Four strictly correlated electrons in a dot of 11 squares

In the continuous plane, the density ρ is constant on unit squares, listed with their lowest corners: A (1,0) 0.2, B (2,0) 0.2, C (0,1) 0.2, D (1,1) 0.4, E (2,1) 0.4, F (0,2) 0.3, G (1,2) 0.7, H (2,2) 0.7, J (3,2) 0.3, K (1,3) 0.4, L (3,3) 0.2. Pairs at distance d repel with w = 1/√(d² + 1). V is the least mean repulsion of any plan, a joint distribution of the 4 positions with density ρ.

Bounds on V are rounded outwards (lower ones down, upper ones up), and the constant κ is rounded up. Gaps come from the printed numbers.

With ∫rρ = (7.8, 8.8) and ∫r²ρ ≈ 41.07, the mean d² of a pair is at most (2/3)(41.07 − 138.28/4) ≈ 4.33, which would need a fixed centre of mass. As w is falling and convex in d², V ≥ 2.598.

A plan on cell centres becomes a continuous one, with the same distances, when all particles slide together across their cells. This one gives V ≤ 3.067:
probability | cells | d² | repulsion, rounded
0.05 | AFGH | 5, 4, 5, 1, 4, 1 | 0.4082 + 0.4472 + 0.4082 + 0.7071 + 0.4472 + 0.7071 = 3.1250
0.1 | AGHJ | 4, 5, 8, 1, 4, 1 | 0.4472 + 0.4082 + 0.3333 + 0.7071 + 0.4472 + 0.7071 = 3.0501
0.05 | AGHL | 4, 5, 13, 1, 5, 2 | 0.4472 + 0.4082 + 0.2673 + 0.7071 + 0.4082 + 0.5774 = 2.8154
0.2 | BFGH | 8, 5, 4, 1, 4, 1 | 0.3333 + 0.4082 + 0.4472 + 0.7071 + 0.4472 + 0.7071 = 3.0501
0.2 | CEHK | 4, 5, 5, 1, 5, 2 | 0.4472 + 0.4082 + 0.4082 + 0.7071 + 0.4082 + 0.5774 = 2.9563
0.15 | DEGL | 1, 1, 8, 2, 5, 5 | 0.7071 + 0.7071 + 0.3333 + 0.5774 + 0.4082 + 0.4082 = 3.1413
0.05 | DEHK | 1, 2, 4, 1, 5, 2 | 0.7071 + 0.5774 + 0.4472 + 0.7071 + 0.4082 + 0.5774 = 3.4244
0.05 | DFHJ | 2, 2, 5, 4, 9, 1 | 0.5774 + 0.5774 + 0.4082 + 0.4472 + 0.3162 + 0.7071 = 3.0335
0.15 | DGJK | 1, 5, 4, 4, 1, 5 | 0.7071 + 0.4082 + 0.4472 + 0.4472 + 0.7071 + 0.4082 = 3.1250

For a lower bound, take any plan and round each coordinate up or down at random, independently and without bias, to a mesh of spacing h. That adds a variance of h²/6 on average, so if w″ ≤ κ the repulsion rises by at most κh²/6 for each pair and axis, or 2κh² in all. Here w″ peaks at d² = 1.5, and κ = 0.203 suffices. Whatever the plan, each cell's weight goes equally to its corners, giving node occupations m. So for any potential u on the nodes, the rounded plan costs at least the mesh bound, Σmu + min(repulsion − Σu), minimized over all their configurations. For h = 1, with an optimal u rounded:
y = 0, x = 1, 2, 3: m = 0.05, 0.1, 0.05; u = 0.055, 0.113, 0.055
y = 1, x = 0, 1, 2, 3: m = 0.05, 0.2, 0.3, 0.15; u = 0.142, 0.421, 0.554, 0.38
y = 2, x = 0, 1, 2, 3, 4: m = 0.125, 0.4, 0.55, 0.35, 0.075; u = 0.276, 0.717, 0.92, 0.631, 0.19
y = 3, x = 0, 1, 2, 3, 4: m = 0.075, 0.35, 0.45, 0.3, 0.125; u = 0.225, 0.588, 0.756, 0.514, 0.139
y = 4, x = 1, 2, 3, 4: m = 0.1, 0.1, 0.05, 0.05; u = 0.248, 0.315, 0.215, 0
Rounded down, Σmu is 2.1952 and the minimum is 0.5166, with particles at (1, 0), (2, 2), (1, 3) and (3, 3).

Finer meshes, with upper bounds from sliding plans across cells of side h (the best of which stands for V in gap/V), give
h | nodes | mesh bound | 2κh², rounded up | V ≥ | V ≤ | gap/V | time
1 | 21 | 2.711 | 0.406 | 2.305 | 3.067 | 26% | 0.04 s
1/2 | 63 | 2.823 | 0.102 | 2.721 | 2.904 | 6.4% | 0.7 s
1/3 | 127 | 2.845 | 0.046 | 2.799 | 2.881 | 2.8% | 7 s

Averages over the finest plan (uncertified):
one electron in | the others' centre | nearest neighbour
A, around (1.5, 0.5) | (2.1, 2.6) | 1.8
B, around (2.5, 0.5) | (1.8, 2.6) | 1.8
C, around (0.5, 1.5) | (2.3, 2.4) | 1.6
D, around (1.5, 1.5) | (2.2, 2.5) | 1.4
E, around (2.5, 1.5) | (1.7, 2.5) | 1.4
F, around (0.5, 2.5) | (2.4, 2.1) | 1.5
G, around (1.5, 2.5) | (2.1, 2.1) | 1.3
H, around (2.5, 2.5) | (1.8, 2.1) | 1.3
J, around (3.5, 2.5) | (1.4, 2.1) | 1.6
K, around (1.5, 3.5) | (2.1, 1.7) | 1.5
L, around (3.5, 3.5) | (1.7, 2.0) | 1.9